Euler–Rayleigh sums for a confined well in three dimensions

A particle in three dimensions is kept in r < 1, with ψ = 0 at r = 1. It has H = p² − λv, with ħ = 1 and v = (1 − r)²/r. Enclose the coupling λ₁ above which it has a negative level. Also bound the next such coupling λ₂ with the same symmetry.

Bounds are rounded outwards (lower ones down, upper ones up). Gaps and percentages come from the rounded numbers as printed.

The lowest state f is radial. Here ∇²f = f″ + 2f′/r, with weight r². The wall sets f(1) = 0. The regular solution of −∇²f = λvf is Σ(−λ)ᵏfₖ, with f₀ = 1, and each rⁿ in vfₖ puts rⁿ⁺²/((n + 2)(n + 3)) into fₖ₊₁. With cₖ = fₖ(1), Σ(−λ)ᵏcₖ is entire of order ½ and equals Π(1 − λ/λⱼ). Newton's identities give sₖ = Σλⱼ⁻ᵏ, and sₖ^(−1/k) < λ₁ < sₖ₋₁/sₖ.

Order 1:
  f₁ = r/2 − r²/3 + r³/12
  c₁ = 1/2 − 1/3 + 1/12 = 1/4
  s₁ = c₁ = 1/4
so λ₁ ≥ 4.

Order 2:
  f₂ = r²/12 − r³/9 + r⁴/16 − r⁵/60 + r⁶/504
  c₂ = 1/12 − 1/9 + 1/16 − 1/60 + 1/504 = 101/5040
  s₂ = c₁s₁ − 2c₂ = 1/16 − 101/2520 = 113/5040
so λ₁ ≥ 6.67 and λ₁ ≤ 11.16.

Order 3:
  f₃ = r³/144 − r⁴/72 + 53r⁵/4320 − 13r⁶/2160 + 493r⁷/282240 − 13r⁸/45360 + r⁹/45360
  c₃ = 1/144 − 1/72 + 53/4320 − 13/2160 + 493/282240 − 13/45360 + 1/45360 = 667/846720
  s₃ = c₁s₂ − c₂s₁ + 3c₃ = 113/20160 − 101/20160 + 667/282240 = 167/56448
so λ₁ ≥ 6.965 and λ₁ ≤ 7.579.

So 6.965 ≤ λ₁ ≤ 7.579, a gap of 8.7% of λ₁ itself. Numerically (uncertified) λ₁ ≈ 7.0226. On the same scale the lower bounds 4.000, 6.670 and 6.965 miss it by 43%, 5.0% and 0.82%, and the upper bounds 11.160 and 7.579 by 59% and 7.9%.

Removing the first term from s₂, which works best, gives λ₂ ≥ (113/5040 − 1/7.579²)^(−1/2) ≥ 14.1, against about 25.1 (uncertified).